Electrons at fillings 2/9, 4/11 and 5/7 of the n = 2 Landau level, between two metal gates

Spin-polarized electrons on the infinite plane are confined to the n = 2 Landau level, with ν particles per flux quantum. Lengths are in magnetic lengths ℓ, and energies in e²/ℓ. Metal planes lie at distance 4 on both sides. The pair potential is v(r) = Σⱼ (−1)ʲ/√(r² + 64j²), summed over all integers j, with transform v̂(k) = 2π tanh(4k)/k. The level's form factor is F = 1 − x + (1/8)x², with x = k². We bound ε, the least interaction energy per particle less the uniform mean field, in this projected model.

Bounds are rounded outwards: lower ones and their terms down, and upper ones (the trial states' energies) up. Gaps and percentages come from the printed numbers.

The guiding centres Rⱼ have a structure factor s = ⟨|Σⱼ exp(ik·Rⱼ)|²⟩/N ≥ 0, averaged over angles and without the mean density's peak. Write x = k² and [f] = ∫s f exp(−x/2) dx. A particle has on average aₘ = 2ν − 2(−1)ᵐ + [Lₘ] ≥ 0 partners of relative angular momentum m, with Laguerre's Lₘ(x). The statistics make aₘ = 0 for even m. Pairs of holes can't be negative in number either, so aₘ ≥ 8 − 4/ν for odd m. With U = (1 − x + (1/8)x²)² v̂/(4π), ε = ε₀ + [U]/2, where ε₀ = −½∫U exp(−x/2) dx = −0.32224, rounded down. Since s ≥ 0, any W ≤ U has [W] ≤ [U]. A certificate is a W whose moment the constraints bound from below. Interval arithmetic proves each inequality for all x > 0.

Those are the pair constraints. For three-fermion operators O, ⟨O†O + OO†⟩ ≥ 0 gives matrix conditions on the same unknowns. T2 is for a pair with odd m and a hole with angular momentum j about it, up to some m + j. Its diagonal is aₘ/4 + [ψ] ≥ 1, where ψ = 2(i!/(i + l)!) xˡ Lᵢ⁽ˡ⁾(x)² exp(−x/2), i = min(m, j) and l = |m − j|. T1 is for three particles, up to some total angular momentum, and starts with 3a₁ + a₃ ≥ 16 − 16/(3ν).

ν = 2/9. Use T2 for m = 3 and j = 2, with ψ = (2/3)x(3 − 3x + (1/2)x²)² exp(−x/2). The optimum with pair constraints alone violates it, with a₃/4 + [ψ] = 0.923.
W = 0.0853L₀ + 0.04L₂ + 0.024825L₃ + 0.0679L₄ + 0.0113L₅ + 0.0233ψ = 0.229325 − 0.482575x + 0.634875x²/2 − 0.409425x³/6 + 0.1244x⁴/24 − 0.0113x⁵/120 + 0.0233ψ ≤ U

x | 0.5 | 1.2 | 2 | 4 | 6.8 | 10 | 15
U | 0.1982 | 0.0002 | 0.0884 | 0.2500 | 0.0001 | 1.937 | 25.76
W | 0.0752 | 0.0001 | 0.0794 | 0.2497 | −0.0010 | 1.880 | 25.65

So [W] = 0.33745 − 0.45865ν + 0.019a₃ + 0.0113a₅ + 0.0233(a₃/4 + [ψ] − 1), and ε ≥ −0.32224 + 0.11776 = −0.20448.

ν = 4/11. Use T2 for m = 1 and j = 1, with ψ = 2(1 − x)² exp(−x/2). The optimum with pair constraints alone violates it, with a₁/4 + [ψ] = 0.843.
W = 0.0535L₀ + 0.01455L₁ + 0.0321L₂ + 0.0544L₄ + 0.0076L₅ + 0.0582ψ = 0.16215 − 0.33435x + 0.4345x²/2 − 0.2936x³/6 + 0.0924x⁴/24 − 0.0076x⁵/120 + 0.0582ψ ≤ U

x | 0.5 | 1.3 | 2 | 4 | 5.8 | 10 | 14.4
U | 0.1982 | 0.0035 | 0.0884 | 0.2500 | 0.0735 | 1.937 | 20.65
W | 0.0661 | 0.0034 | 0.0734 | 0.2315 | 0.0725 | 1.841 | 20.63

So [W] = 0.2939 − 0.3243ν + 0.0076a₅ + 0.0582(a₁/4 + [ψ] − 1), and ε ≥ −0.32224 + 0.08798 = −0.23426.

ν = 5/7. Use T2 for m = 3 and j = 2, with ψ = (2/3)x(3 − 3x + (1/2)x²)² exp(−x/2). The optimum with pair constraints alone violates it, with a₃/4 + [ψ] = 0.919.
W = 0.085L₀ + 0.0395L₂ + 0.0249L₃ + 0.0679L₄ + 0.011L₅ + 0.0244ψ = 0.2283 − 0.4803x + 0.6316x²/2 − 0.4065x³/6 + 0.1229x⁴/24 − 0.011x⁵/120 + 0.0244ψ ≤ U

x | 0.5 | 1.2 | 2 | 3.9 | 6.9 | 10 | 15
U | 0.1982 | 0.0002 | 0.0884 | 0.2526 | 0.0005 | 1.937 | 25.76
W | 0.0757 | 0.0002 | 0.0799 | 0.2524 | −0.0005 | 1.877 | 25.73

So [W] ≥ 0.08277 + 0.0188(a₃ − 12/5) + 0.011(a₅ − 12/5) + 0.0244(a₃/4 + [ψ] − 1), and ε ≥ −0.32224 + 0.04138 = −0.28086.

Upper bounds come from Hartree–Fock states. Uniform occupation gives νε₀, and each density wave adds its direct energy less its exchange. Laughlin's 1/p state has aₘ = 0 for m < p, so its energy is at most the largest that the constraints then allow.

State | ν = 2/9 | ν = 4/11 | ν = 5/7
uniform occupation | −0.0716 | −0.1171 | −0.2301
stripes | −0.1630 (period 6.1) | −0.2020 (period 6.1) | −0.2660 (period 6.1)
triangular Wigner crystal | −0.1721 | −0.1822 | −0.2627 (of holes)
triangular crystal of 2-particle bubbles | −0.1747 | −0.2058 | −0.2714 (of holes)
triangular crystal of 3-particle bubbles | −0.1338 | −0.2052 | −0.2638 (of holes)
Laughlin fluid | 0.1554 (1/3 with quasiholes) | – | –
triangular crystal of 4-particle bubbles | – | −0.1872 | −0.2495 (of holes)
domains of Laughlin's 1/3 and 2/3 | – | −0.0376 | –

Optimized lower bounds follow, first from the pair constraints up to a given m, and last with one group of them left out.

Constraints | ν = 2/9 | ν = 4/11 | ν = 5/7 | Time
s ≥ 0 alone | −0.3223 | −0.3223 | −0.3223 | –
m ≤ 1 | −0.3223 | −0.3223 | −0.3223 | 0.08 s
m ≤ 3 | −0.3223 | −0.3223 | −0.3223 | 0.1 s
m ≤ 5 | −0.2090 | −0.2390 | −0.2826 | 0.1 s
m ≤ 7 | −0.2017 | −0.2375 | −0.2807 | 0.09 s
m ≤ 11 | −0.2015 | −0.2368 | −0.2806 | 0.08 s
m ≤ 15 | −0.2014 | −0.2368 | −0.2806 | 0.1 s
m ≤ 19 | −0.2014 | −0.2368 | −0.2806 | 0.1 s
pairs and T1 to 15 | −0.2014 | −0.2359 | −0.2806 | 0.2 s
pairs and T2 to 4 | −0.2014 | −0.2321 | −0.2806 | 0.2 s
pairs and T2 to 10 | −0.2000 | −0.2294 | −0.2795 | 0.4 s
pairs and T1 to 15 and T2 to 16 | −0.1992 | −0.2265 | −0.2790 | 1.3 s
m ≤ 19 without the statistics' zeros | −0.2014 | −0.2373 | −0.2807 | –
m ≤ 19 without aₘ ≥ 0 | −0.2259 | −0.2434 | −0.2806 | –
m ≤ 19 without hole pairs | – | – | −0.2869 | –

With gaps relative to the best trial state's gain over uniform occupation:
At ν = 2/9, −0.1992 ≤ ε ≤ −0.1747 (24%); T1 and T2 close 8.2% of the gap that pairs leave.
At ν = 4/11, −0.2265 ≤ ε ≤ −0.2058 (23%); T1 and T2 close 33% of the gap that pairs leave.
At ν = 5/7, −0.2790 ≤ ε ≤ −0.2714 (18%); T1 and T2 close 17% of the gap that pairs leave.

The first amplitudes at the relaxations' optima are uncertified, and 0 means under 0.0005.

m | 1 | 3 | 5 | 7
pseudopotential Vₘ | 0.209 | 0.171 | 0.123 | 0.0745
ν = 2/9: aₘ with pair constraints | 0.29 | 0 | 0 | 0
with T1 and T2 | 0.36 | 0 | 0 | 0.86
in the best trial state | 1.00 | 0.01 | 0.12 | 0.41
ν = 4/11: aₘ with pair constraints | 1.46 | 0 | 0 | 2.68
with T1 and T2 | 1.33 | 0.38 | 0.33 | 2.60
in the best trial state | 1.07 | 0.58 | 1.37 | 1.85
ν = 5/7: aₘ with pair constraints | 2.76 | 2.40 | 2.40 | 2.52
with T1 and T2 | 2.77 | 2.40 | 2.40 | 3.17
in the best trial state | 2.80 | 2.46 | 2.64 | 2.87